Bounds on the spin states of ions of spin 1 and 3/2 joined by a ligand at 90°

The cluster has seven orbitals and nine electrons, with model parameters in eV:
- ion A: orbitals d₁ and d₂ at ε = −6; U = 6, J = 1
- ligand L: orbitals x and y at ε = −8; U = 4, J = 0.8
- ion B: orbitals d₁, d₂ and d₃ at ε = −10; U = 6, J = 1
Each atom has Σ εᵢnᵢ + U Σ nᵢ↑nᵢ↓, plus Kanamori's (U − 5J/2)nᵢnⱼ − 2J Sᵢ·Sⱼ + J(c†ᵢ↑c†ᵢ↓cⱼ↓cⱼ↑ + h.c.) for each pair of its orbitals. The hopping −t Σσ (c†ᵢσ cⱼσ + h.c.) has t = 0.71 for A(d₁)–L(x), A(d₁)–L(y) and B(d₁)–L(y); t = −0.71 for B(d₁)–L(x); t = −0.1 for A(d₁)–B(d₁).

E(S) is this finite model's lowest energy with total spin S, measured from −46 eV, the rounded minimum without hopping. Which spin is lowest, and how much of the Hilbert space does a proof need?

Bounds are rounded outwards (lower ones down, upper ones up, after a tiny safety margin that can shift even round values). Unless stated otherwise, differences and percentages come from the printed numbers.

Write n(s) for an atom with n electrons and spin s. The atomic multiplets used below are
- A: 1(1/2) at −6; 2(1) at −9; 2(0) at −7; 3(1/2) at −5
- L: 2(1) at −14.4; 2(0) at −12.8 and −11.2; 3(1/2) at −16; 4(0) at −16
- B: 2(1) at −17; 3(3/2) at −21; 3(1/2) at −18; 4(1) at −17; 4(0) at −15

Sort the states of spin S into classes by the multiplet on each atom. If a state's parts have lengths xₖ, then ⟨H⟩ ≥ Σ fₖxₖ² − 2Σ τₖₗxₖxₗ, where fₖ is class k's atomic energy and τₖₗ, for l < k, is the norm of the hopping between two classes. So this comparison matrix's lowest eigenvalue bounds E(S) from below. H also conserves the parity of the electron count in each of {A(d₁), L(x), L(y), B(d₁)}, A(d₂), B(d₂) and B(d₃), so each parity sector can have its own matrix, and E(S) is at least the least of their bounds. Numerically a lowest state lies in (even, odd, odd, odd) for S = 1/2, 3/2 and 5/2. There the matrix has 19 classes for S = 1/2, 14 classes for S = 3/2 and four classes for S = 5/2, of which the table lists the main ones.

class | A L B | f | τ to earlier rows, S = 1/2 | τ to earlier rows, S = 3/2 | τ to earlier rows, S = 5/2 | x² at the bound, S = 1/2 | true weight
1 | 2(1) 4(0) 3(3/2) | 0 | – | – | – | 0.850 | 0.899
2 | 2(0) 4(0) 3(3/2) | 2 | no such state | – | no such state | – | –
3 | 2(1) 4(0) 3(1/2) | 3 | – | – | no such state | 0.009 | <10⁻⁵
4 | 2(1) 3(1/2) 4(1) | 4 | 1.00 to 1, 1.00 to 3 | 1.00 to 1, 1.00 to 3 | 1.00 to 1 | 0.071 | 0.050
5 | 3(1/2) 3(1/2) 3(3/2) | 4 | 1.00 to 1, 0.0577 to 4 | 1.00 to 1, 1.00 to 2, 0.100 to 4 | 1.00 to 1, 0.100 to 4 | 0.057 | 0.049
6 | 2(0) 4(0) 3(1/2) | 5 | – | no such state | no such state | 0.0002 | <10⁻⁵
7 | 2(0) 3(1/2) 4(1) | 6 | 0.0817 to 5, 1.00 to 6 | 1.00 to 2, 0.0817 to 5 | no such state | 0.0006 | 0.00002
8 | 2(1) 3(1/2) 4(0) | 6 | 1.00 to 3 | 1.00 to 3 | no such state | 0.0003 | <10⁻⁵
9 | 1(1/2) 4(0) 4(1) | 7 | 0.115 to 1, 0.0408 to 3, 1.23 to 4, 0.0707 to 6, 0.710 to 7 | 0.0913 to 1, 0.0707 to 2, 0.0817 to 3, 1.23 to 4, 0.710 to 7 | no such state | 0.004 | 0.0003
10 | 3(1/2) 3(1/2) 3(1/2) | 7 | 1.00 to 3, 0.100 to 4, 1.00 to 6, 0.0577 to 7, 0.100 to 8 | 1.00 to 3, 0.0817 to 4, 0.0577 to 7, 0.100 to 8 | no such state | 0.001 | 0.00002
11 | 3(1/2) 4(0) 2(1) | 8 | 0.115 to 1, 0.0408 to 3, 1.16 to 5, 0.0707 to 6, 0.820 to 10 | 0.0913 to 1, 0.0707 to 2, 0.0817 to 3, 1.16 to 5, 0.820 to 10 | no such state | 0.002 | 0.0002
12 | 3(1/2) 2(1) 4(1) | 9.6 | 1.00 to 4, 0.580 to 5, 0.870 to 7, 1.00 to 10 | 1.00 to 4, 1.00 to 5, 0.870 to 7, 0.820 to 10 | 1.00 to 4, 1.00 to 5 | 0.002 | 0.0007
13 | 3(1/2) 2(0) 4(1) | 11.2 | 0.870 to 4, 0.820 to 5, 0.502 to 7, 0.580 to 10 | 0.870 to 4, 0.820 to 5, 0.502 to 7, 0.580 to 10 | no such state | 0.002 | 0.001
14 | 3(1/2) 2(0) 4(1) | 12.8 | 0.870 to 4, 0.820 to 5, 0.502 to 7, 0.580 to 10 | 0.870 to 4, 0.820 to 5, 0.502 to 7, 0.580 to 10 | no such state | 0.001 | <10⁻⁵
the rest | … | … | … | … | … | 0.0001 | <0.0001

With their entries unrounded, the whole matrices' lowest eigenvalues are at least −0.56410, −0.60783 and −0.48215. Next, keep all states below a cut in f. Alone they give an upper bound. Keeping their coupling to the rest, whose own block is replaced by floors from its comparison matrix, gives a lower bound. For S = 1/2 the cuts keep 1, 1, 35, 197 and 344 of 490 states. The last row is a verified diagonalization, and the others took 2.0 s in all.

method | E(1/2) | E(3/2) | E(5/2)
classes by charge alone | ≥ −1.02677 | ≥ −1.02593 | ≥ −0.49054
classes by multiplet | ≥ −0.61423 | ≥ −0.68959 | ≥ −0.49054
classes by multiplet and parity | ≥ −0.56410 | ≥ −0.60783 | ≥ −0.48215
cut at 1 eV | [−0.565, 0.001] | [−0.608, 0.001] | [−0.483, 0.001]
cut at 3 eV | [−0.565, 0.001] | [−0.608, 0.001] | [−0.483, 0.001]
cut at 6 eV | [−0.49994, −0.45288] | [−0.49197, −0.45294] | [−0.47225, −0.45304]
cut at 10 eV | [−0.47385, −0.46283] | [−0.47325, −0.46638] | [−0.47225, −0.47224]
cut at 16 eV | [−0.47385, −0.47384] | [−0.47325, −0.47324] | [−0.47225, −0.47224]
all states | [−0.473846, −0.473845] | [−0.473246, −0.473245] | [−0.472246, −0.472245]

For S = 1/2 the multiplet bound in the sector shown misses the last row's upper end by 0.090255 eV, or 19% of |E(1/2)|, which measures the gain from hopping. Making the true state's couplings between classes all negative accounts for <0.1% of the unrounded slack; that part is interference around loops of classes. The ground state is a doublet, and the quartet is 0.599 to 0.601 meV higher. Given its upper bound, the rows down to the cut at 10 eV already exclude the other spins shown. Comparing the bounds by multiplet and parity with each other would wrongly favour S = 3/2. Successive intervals from S = 1/2 are in the ratio 1 : 1.67, where a Heisenberg coupling gives 1 : 5/3 and pure double exchange gives equal ones.

With every hopping scaled, the bound by multiplet and parity and a numerical eigenvector give these brackets.

factor | E(1/2) | E(3/2) | E(5/2) | width/|E(1/2)|
0.25 | [−0.03225, −0.03157] | [−0.03236, −0.03149] | [−0.03156, −0.03136] | 2.2%
0.5 | [−0.1321, −0.1245] | [−0.135, −0.124] | [−0.1253, −0.1238] | 6.1%
1.5 | [−1.380, −0.995] | [−1.531, −0.995] | [−1.021, −0.994] | 39%
2 | [−2.624, −1.638] | [−2.841, −1.639] | [−1.690, −1.640] | 60%